A strict-correlation bound on the ground state of five electrons hopping on 5 sites of a square lattice

A finite lattice model has five spin-½ electrons, at most two per site. The sites are A (0,0), B (1,0), C (2,0), D (1,1), E (1,2):

  A B C
    D
    E

The Coulomb pair energy 100/r is rounded to w = 100, 71, 50, 45 at squared distances r² = 1, 2, 4, 5. A pair on one site has w = 300. An attraction −w to each of B and C (−300 on the site itself) gives the rounded site energies v = A −150, B −400, C −400, D −171, E −95. With n_i counting the particles on site i, the Hamiltonian is Ĥ = T + Σ v_i n_i + W, where W is the total repulsion and T hops with amplitude −t = −30 along the bonds AB, BC, BD, DE. E₀ is its lowest eigenvalue.

Bounds are rounded outwards (lower ones down, upper ones up). Gaps come from the printed numbers.

The pair energies are
    A   B   C   D   E
A 300 100  50  71  45
B     300 100 100  50
C         300  71  45
D             300 100
E                 300

Upper bounds. Without hopping, the best configuration (list of occupied sites) is ABCCE, with repulsion 100 + 50 + 50 + 45 + 100 + 100 + 50 + 300 + 45 + 45 = 885 and site energy −1445, so E₀ ≤ −560. A trial vector from diagonalizing 100 states of least |S_z| gives E₀ ≤ −616.46, with ⟨n⟩ = A 0.81, B 1.24, C 1.89, D 0.20, E 0.86. Gaps are relative to the 56.46 that hopping gains.

Lower bounds. For any potential u, Ĥ = (T + Σ (v_i + u_i) n_i) + (W − Σ u_i n_i). The first part describes free fermions, and is at least the sum of its lowest filled levels, which are rounded down here. The second is classical, and is at least its minimum over the 51 configurations.
1. Take u = 0. The filled levels sum to −2·433.51 − 2·373.97 − 178.22 = −1793.18. The classical minimum is 732, at ABCDE. So E₀ ≥ −1061.18 (gap 788%).
2. Take u = −v, which leaves bare hopping. The filled levels sum to −2·55.44 − 2·22.97 + 0.00 = −156.82. The classical minimum is 885 − 1445 = −560, at ABCCE. So E₀ ≥ −716.82 (gap 178%).
3. Take the mean field of the trial occupations, Σ_{j≠i} w_ij ⟨n_j⟩ + 150⟨n_i⟩, rounded and shifted: u = (60, 186, 168, 99, 0). The filled levels sum to −2·258.41 − 2·200.78 − 113.58 = −1031.96. The classical minimum is 732 − 513 = 219, at ABCDE. So E₀ ≥ −812.96 (gap 348%).
4. Maximize over u, which is Kohn–Sham theory with the strictly correlated functional, and round: u = (48, 296, 280, 127, 0). The filled levels sum to −2·155.50 − 2·112.77 − 107.35 = −643.89. The classical minimum is 885 − 904 = −19, at ABCCE (tied with ABCDE). So E₀ ≥ −662.89 (gap 82%).

Before u is rounded, mixtures of the free ground states and of the classical minima share one density, A 1.00, B 1.00, C 1.66, D 0.34, E 1.00 (uncertified). The determinant of the filled levels is itself a trial state, with energy at most −511.9, which is worse than not hopping at all. The gap of 46.43 has two sources: the trial vector lies 25.00 above step 4's sum of levels and 21.43 above its classical minimum. Eight of the vector's likeliest configurations are
configuration | repulsion W | Σu | W − Σu above its minimum | probability
ABCCE | 885 | 904 | 0 | 0.556
BBCCE | 1190 | 1152 | 57 | 0.149
ABCCD | 1013 | 1031 | 1 | 0.104
ABBCE | 940 | 920 | 39 | 0.081
BCCDE | 982 | 983 | 18 | 0.029
BBCCD | 1342 | 1279 | 82 | 0.019
ACCDE | 848 | 735 | 132 | 0.017
ABCDE | 732 | 751 | 0 | 0.016

Changing the hopping, with u optimized anew and each gap relative to that hopping's gain:
t | E₀ ≥, with u = 0 | E₀ ≥, best u | E₀ ≤ | gap
2 | −1039.2 | −564.298 | −560.338 | 1172%
5 | −1039.7 | −571.77 | −562.09 | 463%
20 | −1049.1 | −622.01 | −588.71 | 116%
30 | −1061.2 | −662.89 | −616.46 | 82%
50 | −1097.2 | −753.93 | −682.73 | 58%
200 | −1644.0 | −1530.58 | −1363.84 | 21%